Gap at charge neutrality in the continuum model of graphene twisted by 0.9°, with a sublattice mass

Write wave vectors in the basis of two unit moiré reciprocal vectors, the second 60° anticlockwise of the first, so that G has integer entries and K = (1/3, 1/3). In one valley and in meV, layer 1 has 270 σ·p + 30 σz with p = k + G + K, and layer 2 has 270 σ·p − 15 σz with p = k + G − K. Tunnelling from 2 to 1 is T = Σ (40 + 110 σ·n) exp(iq·r), over q = (−1/3, −1/3), (2/3, −1/3), (−1/3, 2/3), where n is q's direction turned anticlockwise by 90°. Number the bands in order as …, −1, 1, …, continuing from the bare cones. Bound Δ = min E₁(k) − max E₋₁(k).

Bounds, including those on ‖W‖ and |k| below, are rounded outwards (lower ones down, upper ones up). Percentages and bounds on Δ come from the printed numbers.

T is 40 times one sum of three phases on its diagonal, and 110 times two others off it, and the three sums' squared sizes add up to 9. So W, which is all of H but the kinetic term, has ‖W‖ ≤ 3√(40² + 110²) + 30 ≤ 382.

H has no lowest level, so a truncated matrix A gives no bound by itself. In the window |E| < 26, and for |k| ≤ 0.578, an omitted wave keeps a margin d = 270(|G ± K| − 0.578) − 382 − 26. If every d is positive, the omitted block of H − E has an inverse between ±1/d, even while W is being switched on. So by the Schur complement, with N states kept, bands −1 and 1 lie between levels N/2 and N/2 + 1 of A − R and the same levels of A + R, where R = Σ W|p⟩⟨p|W/d over the omitted states. A bound counts only if it falls inside the window. Where a coarse search puts the edges:

states | least d | E₋₁ at K′, in A | certified | E₁ at K′, in A | certified
24 | 270(√(7/3) − 0.578) − 408 ≈ −151.6 | −5.102 | no bound | 5.102 | no bound
48 | 270(√(13/3) − 0.578) − 408 ≈ −2.0 | −4.684 | no bound | 4.684 | no bound
108 | 270(√(25/3) − 0.578) − 408 ≈ 215.4 | −4.167 | [−4.27, −4.06] | 4.167 | [4.06, 4.27]
168 | 270(√(37/3) − 0.578) − 408 ≈ 384.1 | −4.1636 | [−4.1654, −4.1617] | 4.1636 | [4.1617, 4.1654]

In A, E₋₁ is too low with 24, 48 or 108 states, and E₁ is too high with 24, 48 or 108 states. Threefold rotations leave 1/3 of the zone, a polygon with corners Γ = (0, 0), M′ = (1/2, −1/2), M = (0, 1/2), K′ = (2/3, −1/3) and K = (1/3, 1/3).

k | bare cones | E₋₁ | E₁
Γ | −155.9, 155.9 | [−22.22, −22.21] | [22.21, 22.22]
M′ | −77.9, 77.9 | [−8.98, −8.97] | [8.97, 8.98]
K | 0, 0 | [−6.72, −6.71] | [6.71, 6.72]
K′ | 0, 0 | [−4.17, −4.16] | [4.16, 4.17]

A is affine in k. On a triangle, the top Ritz value of A + R in the centre's states up to band −1 is convex, and so greatest at a corner. Six triangles give E₋₁ ≤ 9.49:

corners | top Ritz value there
Γ, M, K | 2.67, −2.68, 7.00
Γ, (1/3, −1/6), (1/6, 1/6) | −13.18, −4.16, −4.91
Γ, M′, K′ | 2.31, −2.18, 9.49
(1/6, 1/6), (1/3, −1/6), K | −8.93, 1.80, 4.95
(1/3, −1/6), (1/2, 0), K | 2.76, −7.17, 4.83
(1/3, −1/6), K′, (1/2, 0) | −3.47, 1.80, −3.59

For E₁, add to A − R a large multiple of the projector on the centre's states up to band −1. By its rank, the least eigenvalue is still at most the level that bounds E₁. That is concave, and so least at a corner. Six triangles give E₁ ≥ −8.70:

corners | least eigenvalue there
Γ, M, K | −8.58, 0.56, −5.03
Γ, (1/3, −1/6), (1/6, 1/6) | 15.41, 2.91, 3.66
Γ, M′, K′ | −8.70, 0.31, −7.85
(1/6, 1/6), (1/3, −1/6), K | 9.66, −3.09, −7.10
(1/3, −1/6), (1/2, 0), K | −1.61, 7.40, −6.89
(1/3, −1/6), K′, (1/2, 0) | 5.04, −2.37, 3.79

Conversely, E₋₁ ≥ −4.1654 at K′ and E₁ ≤ 4.1654 there too, so Δ ≤ 8.3308. The slack is the distance to that, as a share of its size. Now bisect the worst cell repeatedly, each half keeping its parent's bound if that is better.

triangles | max E₋₁ ≤ | min E₁ ≥ | Δ ≥ | slack | time
6 + 6 | 9.49 | −8.70 | −18.19 | 318% | 0.7 s
24 + 24 | −2.03 | 2.05 | 4.08 | 51% | 3.1 s
100 + 100 | −4.1617 | 4.1617 | 8.3234 | 0.089% | 14 s

So 8.3234 ≤ Δ ≤ 8.3308 meV. Discarding the cells whose bounds rule them out puts the minimum within 0.15 of K′, up to symmetry.